Random springs in a harmonic honeycomb lattice: the zero-point energy

Atoms of mass 1 on an infinite honeycomb lattice move in two dimensions. A spring along the unit vector d costs ½K(d·(x_i − x_j))², with K = 3 to first neighbours (3/2 springs per atom) and K = 1 to second neighbours (3 springs per atom). Independently, with probability 1/2, each spring has its stiffness multiplied by 4.
Bound the quantum ground-state energy per atom, e, with ħ = 1.

Bounds and ranges, including those in percent, are rounded outwards (lower ends down, upper ends up). Gaps and other percentages come from the printed bounds.

Let ξ = 1 or 4 be the factor on a spring's stiffness, so that ξ_k = ⟨ξᵏ⟩ = 5/2, 17/2, 65/2, 257/2. With D the force-constant matrix in mass-weighted coordinates, e = ½ tr √D per atom. This is 2.5863 to 2.5867 if every ξ = 1, and 5.1726 to 5.1733 if every ξ = 4. It is jointly concave in the ξ's and, as a trace norm, jointly convex in their square roots. By Jensen's inequality, the uniform crystal with ξ = 5/2 gives e ≤ 4.090, and that with ξ = 9/4 = ⟨√ξ⟩² gives e ≥ 3.879. The latter is also the energy of two pure domains, up to rounding.

At most μ₀ = 2 modes per atom can have ω > 0. The moments μ_k = tr Dᵏ per atom are sums over closed walks on the springs. Staying on one has the weight K(1/m_i + 1/m_j), and stepping to another at the same atom ±K/m times the cosine of their angle. Using one spring j times brings a factor ξ_j:
μ₁ = 15ξ₁ = 75/2
μ₂ = 66ξ₂ + (159/2)ξ₁² = 8463/8
μ₃ = 348ξ₃ + 963ξ₁ξ₂ + 216ξ₁³ = 140595/4
μ₄ = 1992ξ₄ + 6456ξ₁ξ₃ + (20187/8)ξ₂² + (23193/4)ξ₁²ξ₂ − 159ξ₁⁴ = 20234511/16

Now 2e sums ω over the modes, and μ_k sums ω²ᵏ. By Hölder's inequality, e ≤ ½√(μ₀μ₁) ≤ 4.331 and e ≥ ½√(μ₁³/μ₂) ≥ 3.530. Polynomials that are nonnegative for ω ≥ 0 and have no odd power beyond ω, summed over the modes, do better:
(ω − 3)²(ω − 6)²(ω² + 18ω + 99) = ω⁶ − 108ω⁴ + 6075ω² − 26244ω + 32076 ≥ 0, so 52488e ≤ 32076μ₀ + 6075μ₁ − 108μ₂ + μ₃, or e ≤ 4.056.
ω(ω − 4)²(ω − 6)²(31ω³ + 620ω² + 4444ω + 12000) = 31ω⁸ − 3368ω⁶ + 137968ω⁴ − 3200256ω² + 6912000ω ≥ 0, so 13824000e ≥ 3200256μ₁ − 137968μ₂ + 3368μ₃ − 31μ₄, or e ≥ 3.850.

Such polynomials with n double roots need the moments up to μ_2n, and the best roots are Gauss nodes. The moments are exact, from an expansion in the fluctuations of ξ with the listed number of terms.
n | μ_2n/μ_(2n−1) | terms | e ≥ | e ≤ | gap/upper bound | seconds from n − 1 to n
2 | 36.0 | 2454 | 3.858 | 4.055 | 4.9% | 0.008
3 | 38.7 | 38914 | 3.932 | 4.015 | 2.1% | 0.09
4 | 40.0 | 576020 | 3.964 | 4.004 | 1.0% | 2
In all, 3.964 ≤ e ≤ 4.004.

The random mixture lies 2.1% to 3.3% above two pure domains. At other probabilities, with n = 3 or the domains for the lower bound:
probability | μ₁ | μ₂ | e ≥ | e ≤ | excess over domains
0.1 | 19.5 | 299.355 | 2.844 (domains) | 2.908 | at most 2.3%
0.25 | 26.25 | 556.96875 | 3.250 | 3.344 | 0.5% to 3.5%
0.75 | 48.75 | 1648.2 | 4.559 | 4.628 | 0.7% to 2.3%
0.9 | 55.5 | 2045.355 | 4.913 (domains) | 4.970 | at most 1.2%